A one-dimensional cluster A₂BC with contact forces

The real line holds two bosons A of mass 1, one particle B of mass 1 and one particle C of mass 9. H = Σpᵢ²/2mᵢ + Σgᵢⱼδ(xᵢ − xⱼ) over six pairs (ħ = 1), where g(AA) = 0, g(AB) = −1, g(AC) = −2 and g(BC) = −2. Is A₂BC stable, and where is the bottom E of its spectrum?

Decimal bounds, including those on the margin of stability, are rounded outwards (lower ones down, upper ones up). Percentages come from the printed bounds.

A pair of reduced mass μ has the cusp exp(−κ|x|), with κ = −μg: κ(AA) = 0 × 1/2 = 0, κ(AB) = 1 × 1/2 = 1/2, κ(AC) = 2 × 9/10 = 9/5 and κ(BC) = 2 × 9/10 = 9/5. So AB is bound at −½ × 1/2 × 1 = −1/4, AC is bound at −½ × 9/5 × 2 = −9/5 and BC is bound at −½ × 9/5 × 2 = −9/5.

Hall–Post: the internal kinetic energy is the sum of the pairs' relative ones with weights (mᵢ + mⱼ)/12, and each weight divides that pair's energy. That gives E ≥ −2 × (1/4)/(1/6) − 2 × (9/5)/(5/6) − (9/5)/(5/6) = −237/25 = −9.4800.

Barta: E is at least the least Hψ/ψ of any positive ψ. The product ψ of the six cusps cancels every δ, and decays in each gap at the rate a = Σκ of the pairs spanning it. With vᵢ = −∂ᵢ ln ψ/mᵢ, the six orderings up to reflection have
ordering | a | v | Hψ/ψ = −Σ½mv² | probability
AABC | 23/10, 23/5, 27/5 | −23/10, −23/10, −4/5, 3/5 | −529/200 − 529/200 − 8/25 − 81/50 = −723/100 | 0.1024
AACB | 23/10, 23/5, 14/5 | −23/10, −23/10, 1/5, 14/5 | −529/200 − 529/200 − 9/50 − 98/25 = −939/100 | 0.1974
ABAC | 23/10, 41/10, 27/5 | −23/10, −9/5, −13/10, 3/5 | −529/200 − 81/50 − 169/200 − 81/50 = −673/100 | 0.1148
ABCA | 23/10, 41/10, 23/10 | −23/10, −9/5, 1/5, 23/10 | −529/200 − 81/50 − 9/50 − 529/200 = −709/100 | 0.2696
ACAB | 23/10, 41/10, 14/5 | −23/10, −1/5, 13/10, 14/5 | −529/200 − 9/50 − 169/200 − 98/25 = −759/100 | 0.2215
BAAC | 14/5, 41/10, 27/5 | −14/5, −13/10, −13/10, 3/5 | −98/25 − 169/200 − 169/200 − 81/50 = −723/100 | 0.0943
The least value, in AACB, proves E ≥ −939/100 = −9.3900. The probabilities go as 1/Πa, and averaging with their unrounded values gives E ≤ −53563/7010 ≤ −7.6409.

The v need not be a gradient. Squaring ∂ᵢ + mᵢvᵢ proves E ≥ −max Σ½mv² whenever the separation speeds of two neighbours, before and after their exchange, add up to at least −2g: 0 for AA, 2 for AB, 4 for AC and 4 for BC. The optimum rounds to this, with v reversed and negated in mirror images.
ordering | v | Σ½mv²
AABC | −2.31, −2.31, −1.07, 0.63 | 7.6946
AACB | −2.1, −2.1, 0.19, 2.49 | 7.6725
ABAC | −2.5, −1.99, −1.23, 0.63 | 7.64755
ABCA | −2.5, −1.79, 0.21, 2.35 | 7.68675
ACAB | −2.24, −0.23, 1.48, 2.77 | 7.6785
BAAC | −2.86, −1.37, −1.37, 0.62 | 7.6965
In ABCA, for instance, AB has 0.71 + 1.29 = 2 with BACA, BC has 2 + 2 = 4 with ACBA and CA has 2.14 + 1.86 = 4 with ABAC. Hence E ≥ −7.6965.

For an upper bound, let the rate in a gap depend freely on the two groups that it separates: a = 2.3 for A–ABC, 2.7 for B–A₂C, 5.5 for C–A₂B, 4.5 for A₂–BC and 4.2 for AB–AC.
ordering | probability, rounded to sum to 1 | v | Σ½mv² | contacts Σga
AABC | 0.1024 | −2.3, −2.2, −1, 11/18 | 7.246 | −4.5 − 11 = −15.5
AACB | 0.2086 | −2.3, −2.2, 0.2, 2.7 | 8.890 | −9 − 5.4 = −14.4
ABAC | 0.1097 | −2.3, −1.9, −1.3, 11/18 | 6.976 | −2.3 − 4.2 − 11 = −17.5
ABCA | 0.2623 | −2.3, −1.9, 19/90, 2.3 | 7.296 | −2.3 − 8.4 − 4.6 = −15.3
ACAB | 0.2235 | −2.3, −19/90, 1.5, 2.7 | 7.616 | −4.6 − 8.4 − 2.7 = −15.7
BAAC | 0.0935 | −2.7, −1.5, −1.3, 11/18 | 7.296 | −2.7 − 11 = −13.7
The unrounded entries give E ≤ −7.6545, and sums of 3, 8 and 24 such functions, with identical particles told apart and then symmetrized, give −7.6589, −7.6640 and −7.6655 (1.1 s).

Against E ≤ −7.6655, relative gaps are 24% for Hall–Post, 22% for Barta and 0.18% for the unrounded v, whose bound is −7.6792 (20 ms). Uncertified, the optimum's multipliers (and the trial state) give probability 0.251 (0.255) to ABCA, 0.226 (0.226) to ACAB and 0.229 (0.217) to AACB, the trial state's three likeliest orderings, while ⟨δ⟩ is 1.09 (1.11) for AA, 1.35 (1.33) for AB, 2.06 (2.06) for AC and 2.22 (2.21) for BC.

The same bound on the fragments gives thresholds of at least −4.6999 for A + ABC, at least −3.6091 for B + A₂C, −41/20 for AB + AC, −9/5 for A₂ + BC and at least −0.5359 for C + A₂B. So A₂BC is stable, by at least 2.9656, or about 39% of |E|.